A local average in the lattice gas with at most two particles to a bond on the honeycomb lattice

The infinite honeycomb lattice has sites A and B in each cell (x,y). The bonds are A–B, A–B(−1,0), A–B(0,−1) and their translates, where a bare letter means cell 0. Each site holds n = 0 to 2 particles, and cᵢⱼ is 1 if nᵢ + nⱼ > 2 and otherwise 0. The Boltzmann weight has a factor (1 − cᵢⱼ) for each bond. Bound ⟨nᵢ⟩ on site A, averaged over the lattice's symmetries, in any periodic Gibbs state.

Bounds are rounded outwards (lower ones down, upper ones up), and the gaps between them come from the printed numbers.

Averaging over lattice symmetries keeps a state Gibbs. In a Gibbs state any finite set of free sites has Boltzmann probabilities given its boundary (the Dobrushin–Lanford–Ruelle equations), but the boundary's distribution is unknown. So any quantity's average lies between its least and greatest conditional mean, and terms that average to zero by symmetry may be added to it first. The tables give these conditional means, with one boundary state for each distinct row of means, and in each ⟨X⟩ is the wanted average. Boundary states that break an exclusion, or leave the free sites no allowed state, cannot occur and are left out.

Let site 0 = A be free, with the boundary 1 = B, 2 = B(−1,0), 3 = B(0,−1). Take X = n₀, Y = n₀², V = (n₁² + n₂² + n₃²)/3 and W = (n₁ + n₂ + n₃)/3. By symmetry ⟨Y⟩ = ⟨V⟩ and ⟨X⟩ = ⟨W⟩.
boundary | odds 0:1:2 | X | Y | V | W | X − (3/4)(Y − V) + (3/4)(X − W) | X − (1/3)(X − W)
000 | 1:1:1 | 1 | 5/3 | 0 | 0 | 1/2 | 2/3
001 | 1:1:0 | 1/2 | 1/2 | 1/3 | 1/3 | 1/2 | 0.444
002 | 1:0:0 | 0 | 0 | 4/3 | 2/3 | 1/2 | 0.222
011 | 1:1:0 | 1/2 | 1/2 | 2/3 | 2/3 | 1/2 | 0.556
012 | 1:0:0 | 0 | 0 | 5/3 | 1 | 1/2 | 0.333
022 | 1:0:0 | 0 | 0 | 8/3 | 4/3 | 1.000 | 0.444
111 | 1:1:0 | 1/2 | 1/2 | 1 | 1 | 1/2 | 2/3
112 | 1:0:0 | 0 | 0 | 2 | 4/3 | 1/2 | 0.444
122 | 1:0:0 | 0 | 0 | 3 | 5/3 | 1.000 | 0.556
222 | 1:0:0 | 0 | 0 | 4 | 2 | 1.500 | 2/3
X − (3/4)(Y − V) + (3/4)(X − W) is least at 000, 001 and five other rows, so ⟨X⟩ ≥ 1/2. X − (1/3)(X − W) is greatest at 000, 111 and 222, so ⟨X⟩ ≤ 2/3.

Let sites 0 = B(−1,0) and 1 = A be free, with the boundary 2 = A(−1,0), 3 = A(−1,1), 4 = B, 5 = B(0,−1). Take X = (n₀ + n₁)/2, Y = (n₀² + n₁²)/2, V = (n₂² + n₃² + n₄² + n₅²)/4 and W = (n₂ + n₃ + n₄ + n₅)/4. By symmetry ⟨Y⟩ = ⟨V⟩ and ⟨X⟩ = ⟨W⟩.
boundary | odds 00:01:02:10:11:20 | X | Y | V | W | X − (1/2)(Y − V) + (1/2)(X − W) | X − (1/25)(Y − V) − (4/59)(X − W)
0000 | 1:1:1:1:1:1 | 2/3 | 1 | 0 | 0 | 1/2 | 2573/4425
0001 | 1:1:0:1:1:1 | 3/5 | 4/5 | 1/4 | 1/4 | 1/2 | 0.554
0002 | 1:0:0:1:0:1 | 1/2 | 5/6 | 1 | 1/2 | 0.583 | 0.507
0011 | 1:1:0:1:1:1 | 3/5 | 4/5 | 1/2 | 1/2 | 1/2 | 0.581
0012 | 1:0:0:1:0:1 | 1/2 | 5/6 | 5/4 | 3/4 | 0.583 | 0.534
0022 | 1:0:0:1:0:1 | 1/2 | 5/6 | 2 | 1 | 0.833 | 0.581
0101 | 1:1:0:1:1:0 | 1/2 | 1/2 | 1/2 | 1/2 | 1/2 | 0.500
0102 | 1:0:0:1:0:0 | 1/4 | 1/4 | 5/4 | 3/4 | 1/2 | 0.324
0111 | 1:1:0:1:1:0 | 1/2 | 1/2 | 3/4 | 3/4 | 1/2 | 0.527
0112 | 1:0:0:1:0:0 | 1/4 | 1/4 | 3/2 | 1 | 1/2 | 0.351
0122 | 1:0:0:1:0:0 | 1/4 | 1/4 | 9/4 | 5/4 | 0.750 | 0.398
0202 | 1:0:0:0:0:0 | 0 | 0 | 2 | 1 | 1/2 | 0.148
0212 | 1:0:0:0:0:0 | 0 | 0 | 9/4 | 5/4 | 1/2 | 0.175
0222 | 1:0:0:0:0:0 | 0 | 0 | 3 | 3/2 | 0.750 | 0.222
1111 | 1:1:0:1:1:0 | 1/2 | 1/2 | 1 | 1 | 1/2 | 0.554
1112 | 1:0:0:1:0:0 | 1/4 | 1/4 | 7/4 | 5/4 | 1/2 | 0.378
1122 | 1:0:0:1:0:0 | 1/4 | 1/4 | 5/2 | 3/2 | 0.750 | 0.425
1212 | 1:0:0:0:0:0 | 0 | 0 | 5/2 | 3/2 | 1/2 | 0.202
1222 | 1:0:0:0:0:0 | 0 | 0 | 13/4 | 7/4 | 0.750 | 0.249
2222 | 1:0:0:0:0:0 | 0 | 0 | 4 | 2 | 1.000 | 0.296
X − (1/2)(Y − V) + (1/2)(X − W) is least at 0000, 0001 and ten other rows, so ⟨X⟩ ≥ 1/2. X − (1/25)(Y − V) − (4/59)(X − W) is greatest at 0000, so ⟨X⟩ ≤ 2573/4425.

Using every such identity gives a linear program for the boundary states' probabilities. Each row below adds one set of free sites, which replaces any that it contains. Gaps are relative to |⟨nᵢ⟩|, which is 0.518 at the last row's midpoint.
region added | unknowns | ⟨nᵢ⟩ ≥ | ⟨nᵢ⟩ ≤ | gap | time
each single site | 10 | 0.500 | 0.667 | 32% | <0.01 s
B(−1,0), A | 27 | 0.500 | 0.540 | 7.7% | <0.01 s
B(0,−1), A(1,−1), A | 135 | 0.508 | 0.540 | 6.2% | 0.03 s
A, B, A(1,0), A(0,1) | 138 | 0.509 | 0.540 | 6.0% | 0.04 s
B(0,−1), A(1,−1), A, B, A(1,0) | 543 | 0.509 | 0.527 | 3.5% | 1 s
B(0,−1), A(1,−1), B(1,−1), A, B, A(1,0) | 230 | 0.509 | 0.527 | 3.5% | 0.2 s

In row 3, the range is [0.000, 1.001] from one region and its own symmetries alone, [0.499, 0.544] with identities between single sites and [0.508, 0.540] with those between pairs. The largest shifts, in total variation, that each neighbour alone can cause in a site's distribution sum to as much as 3×2/3 = 2.00, so Dobrushin's criterion does not apply. With an added weight w^(nᵢ) for each site, row 3 gives [0.464, 0.485] at w = 4/5, [0.482, 0.507] at w = 7/8, [0.534, 0.572] at w = 8/7 and [0.551, 0.594] at w = 5/4.